Ground-state bootstrap of a Kerr oscillator and one linear mode with one-photon driving

Bosonic modes a and b have, with no cut-off on the number of quanta,
  H = a†²a² + 2a†a − 2(a† + a) + 2b†b − 0.25(a†²b + b†a²).
Bound its lowest eigenvalue E₀ on both sides.

Bounds, including derived ones, are rounded outwards (lower ones down, upper ones up). Widths and growth factors come from the printed numbers, and keep two significant digits.

Means are taken in a ground state, averaged over complex conjugation, so they are real. The equations of motion are
  [a, H] = 2a†a² − 0.5a†b + 2a − 2
  [b, H] = −0.25a² + 2b
Stationarity, ⟨[O, H]⟩ = 0, gives
  O = a: 2⟨a†a²⟩ − 0.5⟨b†a⟩ + 2⟨a⟩ − 2 = 0
  O = b: −0.25⟨a²⟩ + 2⟨b⟩ = 0
  O = a²: 4⟨a†a³⟩ − ⟨a†ab⟩ + 6⟨a²⟩ − 4⟨a⟩ − 0.5⟨b⟩ = 0
  O = a†b: −2⟨a†b†a²⟩ − 0.25⟨a†a²⟩ + 0.5⟨b†ab⟩ + 2⟨b⟩ = 0
  O = ab: 2⟨a†a²b⟩ − 0.25⟨a³⟩ − 0.5⟨b†²a⟩ + 4⟨ab⟩ − 2⟨b⟩ = 0
No operator lowers the ground energy, so ⟨O†[H, O]⟩ ≥ 0:
  O = a: −2⟨a†²a²⟩ + 0.5⟨b†a²⟩ − 2⟨a†a⟩ + 2⟨a⟩ ≥ 0
  O = a†: 2⟨a†²a²⟩ − 0.5⟨b†a²⟩ + 6⟨a†a⟩ − 2⟨a⟩ + 2 ≥ 0
  O = b: 0.25⟨b†a²⟩ − 2⟨b†b⟩ ≥ 0
  O = b†: −0.25⟨b†a²⟩ + 2⟨b†b⟩ + 2 ≥ 0
  O = a†a: ⟨b†a²⟩ + 2⟨a⟩ ≥ 0
  O = a†b: 2⟨a†²b†a²b⟩ + 0.25⟨a†b†a³⟩ − 0.5⟨b†²a²b⟩ + 4⟨a†b†ab⟩ + 0.25⟨b†a²⟩ − 2⟨b†ab⟩ ≥ 0

For a short certificate, H equals −1.676 + v†Gv, where the positive pivots of G's Gaussian elimination show that it is a sum of squares:
  v = (a², b, a, a†, 1), G = [1, −0.25, 0, 0, −0.3502; −0.25, 2, 0, 0, 0; 0, 0, 1.93592, 0.3502, −1.693; 0, 0, 0.3502, 0.06408, −0.307; −0.3502, 0, −1.693, −0.307, 1.61192], pivots ≈ 1.0, 1.9, 1.9, 7.3×10⁻⁴, 0.0040
So E₀ ≥ −1.676.

By themselves, squares O†O with O above weight 2 add nothing, since their leading terms can't cancel. They count in the rows that impose both ⟨O†O⟩ ≥ 0 and ⟨O†[H, O]⟩ ≥ 0. The weights are 1 for a and 2 for b. The table has the least and greatest ⟨H⟩ that the constraints allow, for all O up to a weight, from exactly checked semidefinite duals. The width between them is relative to 0.0535, the best upper bound's gain over the best coherent state, whose energy is about −1.5883.

constraints | free moments | lower | upper | width | seconds
squares only | 16 | −1.641820 | none | — | 0.02
both, weight 2 | 15 | −1.641820 | −1.6254 | 0.31 | 0.04
both, weight 3 | 38 | −1.64179474 | −1.64179428 | 8.6×10⁻⁶ | 0.1
both, weight 4 | 66 | −1.6417944729 | −1.6417944728 | 1.9×10⁻⁹ | 0.6

A trial state with 30 oscillator states a mode gives E₀ ≤ −1.6417944728. With constraints left out at weight 3, each bound's distance from the opposite end of the best interval, [−1.6417944729, −1.6417944728], grows by the factor in brackets:

restriction | lower | upper
O above weight 2 only annihilates | −1.641815 (×77) | −1.641772 (×120)
O above weight 2 has at most one creation operator | −1.6418044 (×37) | −1.641773 (×110)
no O above weight 2 mixes modes | −1.641820 (×96) | −1.6254 (×85000)
⟨O†[H, O]⟩ ≥ 0 only to weight 2, stationarity kept | −1.6417964 (×7.2) | −1.641774 (×110)
⟨O†O⟩ only to weight 2 | −1.641806 (×43) | −1.641746 (×250)

With ⟨H⟩ at most the trial state's energy, the constraints bound other means, beside uncertified values.

mean of | certified at weight 3 | an optimum with squares only
a†a | [0.52451, 0.52452] | 0.52
b†b | [0.002455, 0.002457] | 0.0025
a†²a² | [0.16848, 0.16849] | 0.17
a† + a | [1.42710, 1.42711] | 1.43
a†² + a² | [0.78810, 0.78811] | 0.79
a†b + b†a | [0.07163, 0.07164] | 0.072
a†b† + ab | [0.06035, 0.06037] | 0.061
a†b†ab | [0.00096, 0.00147] | not fixed

The best coherent state, rounded to a = 0.7 and b = 0.1, gives E₀ ≤ −1.5844. On the Fock states |0, 0⟩, |0, 1⟩, |1, 0⟩, |2, 0⟩, |3, 0⟩,
  H = [0, 0, −2, 0, 0; 0, 2, 0, −0.25√2, 0; −2, 0, 2, −2√2, 0; 0, −0.25√2, −2√2, 6, −2√3; 0, 0, 0, −2√3, 12],
and the vector (1, 0.03, 0.82, 0.34, 0.09) gives E₀ ≤ −1.6354. The ratio ⟨a†²a²⟩/⟨a†a⟩² is in [0.6123, 0.6125], so the number distribution is narrower than Poisson's. The variance of a + a† is in [0.8004, 0.8006], below the vacuum's 1.